Three lower bounds compared for a particle on the 3-sphere

(a) A particle on the unit 3-sphere has H = −∇² + V with V = (1/4) cos θ (ħ²/2m = 1), where θ is the angle from a pole. E₀ is its lowest energy. Bound E₀ by a solvable potential, by a factorization and by Temple's inequality.
(b) As in (a), with V = (1/2) cos θ.
(c) As in (a), with V = 2 cos θ.

Bounds are rounded outwards (lower ones down, upper ones up), and energy variances are rounded up. Gaps, percentages and ratios of misses come from the rounded numbers as printed.

(a) The ground state has no node, so work among functions of θ alone. Here ∇²ψ = ψ″ + 2ψ′ cot θ, with weight sin²θ. With c = cos θ ∈ [−1, 1], V = c/4.

Without V, level n is n(n + 2). Since
  V + 1/4 = c/4 + 1/4 = (1/4)(c + 1) ≥ 0
min–max gives E₀ ≥ −1/4.

For real W(θ), integrating ‖ψ′ + Wψ‖² by parts gives H = A†A + U, with A = d/dθ + W and U = V + div W − W², where div W = W′ + 2W cot θ. As A†A ≥ 0, E₀ ≥ inf U, and a number lies under U if the difference can be written with no negative term. With W = a sin θ, U = a²c² + (3a + 1/4)c − a², and inf U is largest near a = −0.0831. For W = −(1/12) sin θ,
  div W = −c/4 and W² = 1/144 − c²/144
  U = c²/144 − 1/144
  U + 1/144 = c²/144 ≥ 0
so E₀ ≥ −1/144 > −0.0069445.

Let E₁ be the next level in this sector. Without V, level n is n(n + 2). Since
  V + 1/4 = c/4 + 1/4 = (1/4)(c + 1) ≥ 0
min–max gives E₁ ≥ 3 − 1/4 = 11/4. If E₁ ≥ ρ, then (H − E₀)(H − ρ) ≥ 0, so a state of mean energy η < ρ and variance σ² gives Temple's bounds η − σ²/(ρ − η) ≤ E₀ ≤ η.

For ψ = 1 − c/12, Hψ = −c²/48. Averaging over the normalized measure, ⟨cⁿ⁺²⟩/⟨cⁿ⟩ = (n + 1)/(n + 4) and odd moments vanish, so ⟨c²⟩ = 1/4 and ⟨c⁴⟩ = 1/8. Then
  ‖ψ‖² = ⟨c²/144 − c/6 + 1⟩ = 1/576 + 1 = 577/576
  (ψ, Hψ) = ⟨c³/576 − c²/48⟩ = −1/192
  ‖Hψ‖² = ⟨c⁴/2304⟩ = 1/18432
so η = (−1/192)/(577/576) = −3/577 and σ² = (1/18432)/(577/576) − (3/577)² < 0.0000272. Thus E₀ ≥ −3/577 − 0.0000272/(11/4 + 3/577) > −0.0052092.

So −0.0052092 ≤ E₀ ≤ −0.0051993, a gap of 0.0040% of the zero-point energy (0.245). Numerically (uncertified) E₀ ≈ −0.00520270. On the same scale the lower bounds −0.2500000, −0.0069445 and −0.0052092 miss it by 100%, 0.71% and 0.0027%, and the upper by 0.0014%.

(b) With c = cos θ ∈ [−1, 1], V = c/2.

Without V, level n is n(n + 2). Since
  V + 1/2 = c/2 + 1/2 = (1/2)(c + 1) ≥ 0
min–max gives E₀ ≥ −1/2.

With W = a sin θ, U = a²c² + (3a + 1/2)c − a², and inf U is largest near a = −0.165. For W = −(1/6) sin θ,
  div W = −c/2 and W² = 1/36 − c²/36
  U = c²/36 − 1/36
  U + 1/36 = c²/36 ≥ 0
so E₀ ≥ −1/36 > −0.027778.

Without V, level n is n(n + 2). Since
  V + 1/2 = c/2 + 1/2 = (1/2)(c + 1) ≥ 0
min–max gives E₁ ≥ 3 − 1/2 = 5/2.

For ψ = 1 − c/6 + c²/60, Hψ = c³/120 + c²/20 − 1/30. Averaging over the normalized measure, ⟨cⁿ⁺²⟩/⟨cⁿ⟩ = (n + 1)/(n + 4) and odd moments vanish, so ⟨c²⟩ = 1/4, ⟨c⁴⟩ = 1/8 and ⟨c⁶⟩ = 5/64. Then
  ‖ψ‖² = ⟨c⁴/3600 − c³/180 + 11c²/180 − c/3 + 1⟩ = 1/28800 + 11/720 + 1 = 3249/3200
  (ψ, Hψ) = ⟨c⁵/7200 − c⁴/1800 + 89c²/1800 + c/180 − 1/30⟩ = −1/14400 + 89/7200 − 1/30 = −101/4800
  ‖Hψ‖² = ⟨c⁶/14400 + c⁵/1200 + c⁴/400 − c³/1800 − c²/300 + 1/900⟩ = 1/184320 + 1/3200 − 1/1200 + 1/900 = 61/102400
so η = (−101/4800)/(3249/3200) = −202/9747 and σ² = (61/102400)/(3249/3200) − (202/9747)² < 0.000158. Thus E₀ ≥ −202/9747 − 0.000158/(5/2 + 202/9747) > −0.020788.

So −0.020788 ≤ E₀ ≤ −0.020724, a gap of 0.013% of the zero-point energy (0.479). Numerically (uncertified) E₀ ≈ −0.0207438. On the same scale the lower bounds −0.500000, −0.027778 and −0.020788 miss it by 100%, 1.5% and 0.0092%, and the upper by 0.0041%. Here Temple's inequality comes 0.0070342/0.0000442 ≈ 159 times closer than the factorization.

(c) With c = cos θ ∈ [−1, 1], V = 2c.

Without V, level n is n(n + 2). Since
  V + 2 = 2c + 2 = 2(c + 1) ≥ 0
min–max gives E₀ ≥ −2.

With W = (bc + a) sin θ, U = b²c⁴ + 2abc³ + (a² − b² + 4b)c² + (−2ab + 3a + 2)c − a² − b, and inf U is largest near a = −0.632 and b = −0.0738. For W = (−11c/150 − 19/30) sin θ,
  div W = −22c²/75 − 19c/10 + 11/150 and W² = −121c⁴/22500 − 209c³/2250 − 742c²/1875 + 209c/2250 + 361/900
  U = 121c⁴/22500 + 209c³/2250 + 64c²/625 + 8c/1125 − 59/180
  U + 33/100 = (32/5625)(c + 5/8)² + c²(c + 1)(121c/22500 + 1969/22500) + 23c²/2500 ≥ 0
so E₀ ≥ −33/100 = −0.33.

Without V, level n is n(n + 2). Since
  V + 2 = 2c + 2 = 2(c + 1) ≥ 0
min–max gives E₁ ≥ 3 − 2 = 1.

For ψ = 1 − 16c/25 + 4c²/25, Hψ = 8c³/25 + 2c/25 − 8/25. Averaging over the normalized measure, ⟨cⁿ⁺²⟩/⟨cⁿ⟩ = (n + 1)/(n + 4) and odd moments vanish, so ⟨c²⟩ = 1/4, ⟨c⁴⟩ = 1/8 and ⟨c⁶⟩ = 5/64. Then
  ‖ψ‖² = ⟨16c⁴/625 − 128c³/625 + 456c²/625 − 32c/25 + 1⟩ = 2/625 + 114/625 + 1 = 741/625
  (ψ, Hψ) = ⟨32c⁵/625 − 128c⁴/625 + 208c³/625 − 64c²/625 + 178c/625 − 8/25⟩ = −16/625 − 16/625 − 8/25 = −232/625
  ‖Hψ‖² = ⟨64c⁶/625 + 32c⁴/625 − 128c³/625 + 4c²/625 − 32c/625 + 64/625⟩ = 1/125 + 4/625 + 1/625 + 64/625 = 74/625
so η = (−232/625)/(741/625) = −232/741 and σ² = (74/625)/(741/625) − (232/741)² < 0.00184. Thus E₀ ≥ −232/741 − 0.00184/(1 + 232/741) > −0.31450.

So −0.31450 ≤ E₀ ≤ −0.31309, a gap of 0.083% of the zero-point energy (1.69). Numerically (uncertified) E₀ ≈ −0.313280. On the same scale the lower bounds −2.00000, −0.33000 and −0.31450 miss it by 100%, 0.99% and 0.072%, and the upper by 0.011%. Here Temple's inequality comes 0.01672/0.00122 ≈ 14 times closer than the factorization.